Casimir inequalities for a spin-½ Heisenberg strip with three sites, one square and one pendant spin per cell

Each cell n ∈ ℤ has spins aₙ, bₙ and cₙ of length ½ (ħ = 1), and

H = Σₙ [3 aₙ·bₙ + 2 (aₙ·cₙ + cₙ·aₙ₊₂ + cₙ·cₙ₊₁)].

Bound the ground-state energy per cell, e, in exact rationals by adding angular momenta.

Bounds and percentage ranges are rounded outwards (lower ends down, upper ends up). The gap and percentages come from the printed bounds.

Averaged over n, let x = ⟨aₙ·bₙ⟩, y = ⟨aₙ·cₙ + cₙ·aₙ₊₂⟩/2 and z = ⟨cₙ·cₙ₊₁⟩, so that e = 3x + 4y + 2z. A block here is two groups of spins, with one coupling inside each and one between them. The pairs in a group of total length A add up to [A(A + 1) − Σs(s + 1)]/2, and groups of lengths A ≥ B have a scalar product in [−B(A + 1), AB]. A block's lowest level, averaged over its images under the lattice's symmetries, is a linear inequality on the means, and a linear program combines these.

Single bonds give x ≥ −3/4, y ≥ −3/4 and z ≥ −3/4, so e ≥ −9/4 − 3 − 3/2 = −27/4 = −6.75.

Blocks of three spins:
- a₁·(b₁ + c₁) ≥ −½×(1 + 1), so x + y ≥ −1 (the last optimum had −3/2).
- c₂·(c₁ + a₂) ≥ −½×(1 + 1), so y + z ≥ −1 (was −3/2).
- c₂·(c₁ + c₃) ≥ −½×(1 + 1), so z ≥ −1/2 (was −3/4).
Then e = 3(x + y) + (y + z) + z ≥ −3 − 1 − 1/2 = −9/2 = −4.5. An optimal point is x = −1/2, y = −1/2, z = −1/2.

Blocks of four spins:
- a₃·(c₁ + b₃ + c₃) ≥ −½×(3/2 + 1), so x + 2y ≥ −5/4 (was −3/2).
Then e = 2(x + y) + (x + 2y) + 2z ≥ −2 − 5/4 − 1 = −17/4 = −4.25. An optimal point is x = −3/4, y = −1/4, z = −1/2. Such blocks of five or six gain nothing in x, y and z alone.

All two-group blocks of up to six among nine consecutive spins (ordered a₁, b₁, c₁, a₂, …), with 18 unknowns, stay at −17/4.

From above, take products of blocks in which two groups at full length are coupled to their least total spin. The projection theorem gives the moments, and a bond between blocks has their product. Periods of 1, 2 and 3 cells were searched.
- Single spins, repeated every two cells: point a₁, b₂, c₂ up and b₁, c₁, a₂ down. Then x = −1/4, y = −1/4 and z = −1/4, so e ≤ −9/4 = −2.25.
- Pairs, repeated every two cells: couple a₁ with b₁ to a singlet, so that ⟨a₁·b₁⟩ = −3/4; likewise c₁ with c₂; likewise a₂ with b₂. Then x = −3/4, y = 0 and z = (−3/4 + 0)/2 = −3/8, so e ≤ −3.
- Up to five spins: nothing lower was found.

Numerically, weighted clusters of 13 spins certify e ≥ −3.687 (0.5 s for the best cluster tried), and a matrix-product state of bond dimension 32 certifies e ≤ −3.594 (1 s). The gap between the rational bounds −17/4 and −3 is 1.25, about 35% of |e| ≈ 3.594. By the numerical bounds, the rational lower bound's own error is 45 to 53% of that gap.

The matrix-product state has x = −0.6421, y = −0.2278 and z = −0.3787 (uncertified). Its excess over −17/4 is the sum of each inequality's slack times its multiplier:

inequality | slack | multiplier | product
x + y ≥ −1 | 0.1301 | 2 | 0.2602
x + 2y ≥ −5/4 | 0.1523 | 1 | 0.1523
z ≥ −1/2 | 0.1213 | 2 | 0.2426

These products, from the rounded means, add up to 0.6551.

With coupling J on the y and z bonds, e = 3x + 2Jy + Jz. Other blocks then matter too:
- c₂·(c₁ + a₂ + c₃ + a₄) ≥ −½×(2 + 1), so y + z ≥ −3/4.
- c₂·(c₁ + a₂ + c₃) ≥ −½×(3/2 + 1), so y + 2z ≥ −5/4.
- c₁·(a₁ + a₃) ≥ −½×(1 + 1), so y ≥ −1/2.

J | optimal x, y, z | e ≥
0 to 6 | −3/4, −1/4, −1/2 | −9/4 − J
6 to 12 | −1/4, −1/2, −1/4 | −3/4 − (5/4)J